A particle in a floor plan of five rectangles

A · ·
B · ·
C D E

The columns are 2, 2 and 1 wide, and the rows, from the top, 1, 4 and 3 high. Bound the lowest eigenvalue λ of the continuum −∇² in the lettered region, with ψ = 0 on its walls. Is the five-point finite-difference eigenvalue a bound here?

Bounds are rounded outwards (lower ones down, upper ones up). Gaps and percentages come from the printed bounds.

Enlarging the region lowers λ, so the enclosing 5×8 box gives λ ≥ π²(1/25 + 1/64) ≥ 0.5489. Rounding it into a disc of the same area 25 also lowers it (Faber–Krahn), so λ ≥ 2.4048²π/25 ≥ 0.7267. Along a wall-to-wall chord of length ℓ, the kinetic energy is at least π²/ℓ² per unit probability. Summed over the axis-parallel chords through a point, 1/ℓ² is 1/64 + 1/25 = 89/1600 in C; 1/25 + 1/9 = 34/225 in D and E; 1/64 + 1/4 = 17/64 in A and B. So λ ≥ 89π²/1600 ≥ 0.5489.

The inscribed 5×3 rectangle CDE gives λ ≤ 34π²/225 ≤ 1.492. A better trial state mixes the normalized ground states of two rectangles, each extended by zero: u₁ on CDE (5×3, level 1.492) and u₂ on ABC (2×8, level 2.622). Where they overlap, (∫uᵢuⱼ, ∫∇uᵢ·∇uⱼ) is (0.191, 0.105) for u₁u₂. These are rounded to the safe side, and ψ = 5u₁ + u₂ has ∫ψ² ≥ 27.91 and ∫|∇ψ|² ≤ 40.972, so λ ≤ 1.469.

Hersch's method gives each shared edge its own number p, and adds p∫ψ² over that edge to the energy on one side and −p∫ψ² on the other, which changes nothing in total. Each rectangle then separates into intervals with these Robin coefficients at their ends (∞ at walls), and λ is at least the lowest rectangle's level. The table gives each interval's two coefficients and its ground state, with rounded constants and coordinates measured within the rectangle, and adds up the exact levels, each rounded down.

rectangle | x ends: ground state | y ends: ground state | level ≥
A | (∞, ∞): sin(πx/2) | (−1.35, ∞): sinh(1.06(1−y)) | 2.467 − 1.127 = 1.340
B | (∞, ∞): sin(πx/2) | (−1.06, 1.35): sinh(1.06(4−y) + 1.1) | 2.467 − 1.124 = 1.343
C | (∞, 0.04): sin(0.810x) | (∞, 1.06): sin(0.826y) | 0.656 + 0.683 = 1.339
D | (−0.04, 0.91): sin(0.496(2−x) + 0.50) | (∞, ∞): sin(πy/3) | 0.245 + 1.096 = 1.341
E | (−0.91, ∞): sin(0.515(1−x)) | (∞, ∞): sin(πy/3) | 0.265 + 1.096 = 1.361

Hence λ ≥ 1.339, set by C. Subdividing tightens this. Each row below uses the optimal p on its grid for the lower bound, and Rayleigh–Ritz with piecewise biquadratic functions for the upper one. Graded parts grow as 1:3:5:… from both ends.

parts per side | numbers p | functions | lower | upper | gap/upper | time
1 | 4 | 9 | 1.341 | 1.432 | 6.4% | 7 ms
2 equal | 28 | 57 | 1.360 | 1.415 | 3.9% | 10 ms
4 equal | 136 | 273 | 1.380 | 1.405 | 1.8% | 20 ms
8 equal | 592 | 1185 | 1.391 | 1.403 | 0.86% | 50 ms
8 graded | 592 | 1185 | 1.3965 | 1.4014 | 0.35% | 50 ms
16 graded | 2464 | 4929 | 1.3997 | 1.4012 | 0.11% | 0.2 s

The certificate's 1.339 closes 91% of the gap between Faber–Krahn's 0.7267 and the upper bound 1.4012.

On a box, the five-point Laplacian always underestimates λ. On this region it gives, in floating point:

spacing | inner points | eigenvalue | verdict
1/2 | 75 | 1.3955 | too low
1/3 | 187 | 1.4018 | too high
1/4 | 349 | 1.4031 | too high
1/6 | 823 | 1.4032 | too high
1/8 | 1497 | 1.4029 | too high
1/12 | 3445 | 1.4024 | too high
1/16 | 6193 | 1.4021 | too high
1/24 | 14089 | 1.4017 | too high

It errs on both sides, so it is no bound of either kind.